Bounds on the charge gap of the pentadienyl radical in the Pariser–Parr–Pople model

The molecule is C₅H₇, with the SMILES [CH2]C=CC=C. Its five carbons, numbered in that order, have one π orbital each, and the four bonds are 1–2–3–4–5. The Hamiltonian is H = −t Σ hᵢⱼ + U Σ nᵢ↑nᵢ↓ + Σ Vᵢⱼ(nᵢ − 1)(nⱼ − 1), where hᵢⱼ = Σσ (c†ᵢσ cⱼσ + h.c.) hops along a bond. Here t = 2.4 eV and U = 11.26 eV. The geometry is idealized as flat, with bonds of 1.4 Å and 120° angles; 1–2–3–4 and 2–3–4–5 are trans. The last sum has each pair of atoms once. At r Å apart, Vᵢⱼ is Ohno's form U/√(1 + (Ur/14.4)²) rounded to 0.01 eV, which at the shortest distances gives 7.59 eV at 1.40 Å, 5.25 eV at 2.425 Å and 3.67 eV at 3.704 Å.

E(N) is the lowest energy of this finite lattice model with N π electrons and any spin. We bound Δ = E(6) + E(4) − 2E(5), the model's ionization energy less its electron affinity.

Bounds are rounded outwards (lower ones down, upper ones up). Differences and percentages come from the printed numbers.

The Hückel levels are ±4.157, ±2.400 and 0 eV, so five free electrons leave an open shell, with one in the orbital at 0 eV. Atom by atom, the frontier orbital is (0.58, 0, −0.58, 0, 0.58) at 0 eV. The interaction alone is least for occupations such as 11110, 11111 and 21111, with 4, 5 and 6 electrons. The graph is bipartite, so particle–hole symmetry gives E(6) = E(4) + 11.26 eV.

energy | N = 4 | N = 5 | N = 6 | second difference
free electrons | −13.114 | −13.114 | −13.114 | 0.000
least interaction energy | 0 | 0 | 11.26 | 11.26
best determinant found (upper bounds) | −10.510 | −8.564 | 0.750 | 7.368
numerical eigenvector (upper bounds) | −11.080 | −9.145 | 0.180 | 7.390

The numerical eigenvectors have spins 0, 1/2 and 0. To prove Δ > 0, lower bounds on E(4) and E(6) must add up to more than 2×(−9.145) = −18.290 eV. For each N we minimize ⟨H⟩ over moments for which ⟨A†B⟩ is a positive semidefinite matrix and ⟨A†(Σnᵢ − N)⟩ = 0, averaging over the symmetry (1↔5, 2↔4), and verify the dual solution in interval arithmetic. For N = 5 every multiplet has a member with total Sᶻ = ½, so that is fixed too. Rung 0 draws A and B from 1, cᵢσ, nᵢ, nᵢ↑nᵢ↓, cᵢ↑cᵢ↓ and the spins Sᵢ, and each later rung adds a family, all together with adjoints, spin-rotated images and i ↔ j.

rung | added | most moments | seconds | E(4) ≥ | E(5) ≥ | E(6) ≥ | Δ ≥ | Δ ≤
0 | – | 52 | 0.1 | −13.859 | −13.114 | −2.599 | 1.832 | 15.328
1 | nᵢ↓cᵢ↑ on the 5 atoms | 68 | 0.2 | −12.348 | −10.206 | −1.088 | 4.854 | 9.512
2 | c†c and cc on all 10 pairs (the D, Q and G conditions) | 175 | 0.7 | −11.139 | −9.171 | 0.121 | 7.272 | 7.442
3 | Sᶻᵢcⱼ↑ + S⁻ᵢcⱼ↓ on the 4 bonds | 199 | 0.8 | −11.138 | −9.170 | 0.122 | 7.274 | 7.440
4 | nᵢcⱼ↑ on the 4 bonds | 238 | 0.9 | −11.117 | −9.165 | 0.143 | 7.316 | 7.430
5 | c†ⱼ↓cᵢ↑cᵢ↓ on the 4 bonds | 289 | 1.2 | −11.098 | −9.160 | 0.162 | 7.354 | 7.420
6 | Sᶻᵢcₖ↑ + S⁻ᵢcₖ↓ on the 3 pairs i, k two bonds apart | 333 | 1.1 | −11.094 | −9.157 | 0.166 | 7.362 | 7.414
7 | the spin-½ parts of c†cc, one factor per atom, on the 3 connected triples | 462 | 2.9 | −11.083 | −9.148 | 0.177 | 7.384 | 7.396

Rung 0 is the first to prove Δ > 0. By the last, five electrons are favoured over both 4 and 6 for every chemical potential between −9.145 + 11.083 = 1.938 and 0.177 + 9.145 = 9.322 eV. Rung 7 shows that the determinants' 7.368 eV is too low. The last brackets on the three energies are 0.003, 0.003 and 0.003 eV wide, which makes that on Δ 0.012 eV wide, or 0.16% of the trial states' |Δ|.

Rung 7 gives these bounds when it is told less about the sector.

rung 7 with | E(4) ≥ | E(5) ≥ | E(6) ≥ | Δ ≥ | Δ ≤
no condition on Sᶻ | −11.083 | −9.157 | 0.177 | 7.384 | 7.414
only ⟨Σnᵢ⟩ = N | −11.086 | −9.158 | 0.174 | 7.378 | 7.416

These are some of the last rung's uncertified moments, with the symmetry-averaged trial states' in brackets.

moment | N = 4 | N = 5 | N = 6
⟨n₁⟩ | 0.650 (0.650) | 1.000 (1.000) | 1.350 (1.350)
⟨n₂⟩ | 1.020 (1.020) | 1.000 (1.000) | 0.980 (0.980)
⟨n₃⟩ | 0.661 (0.660) | 1.000 (1.000) | 1.339 (1.340)
Σ⟨nᵢ↑nᵢ↓⟩ | 0.628 (0.629) | 0.792 (0.793) | 1.628 (1.629)

For the plain Hubbard model on the same graph, in units of t, rung 7 gives:

model | E(4) | E(5) | E(6) | Δ ≥ | trial Δ | Δ ≤
Hubbard, U = 1t | [−4.729, −4.728] | [−4.403, −4.402] | [−3.729, −3.728] | 0.346 | 0.348 | 0.350
Hubbard, U = 2t | [−4.167, −4.166] | [−3.555, −3.554] | [−2.167, −2.166] | 0.774 | 0.776 | 0.778
Hubbard, U = 4t | [−3.426, −3.423] | [−2.421, −2.417] | [0.574, 0.577] | 1.982 | 1.988 | 1.996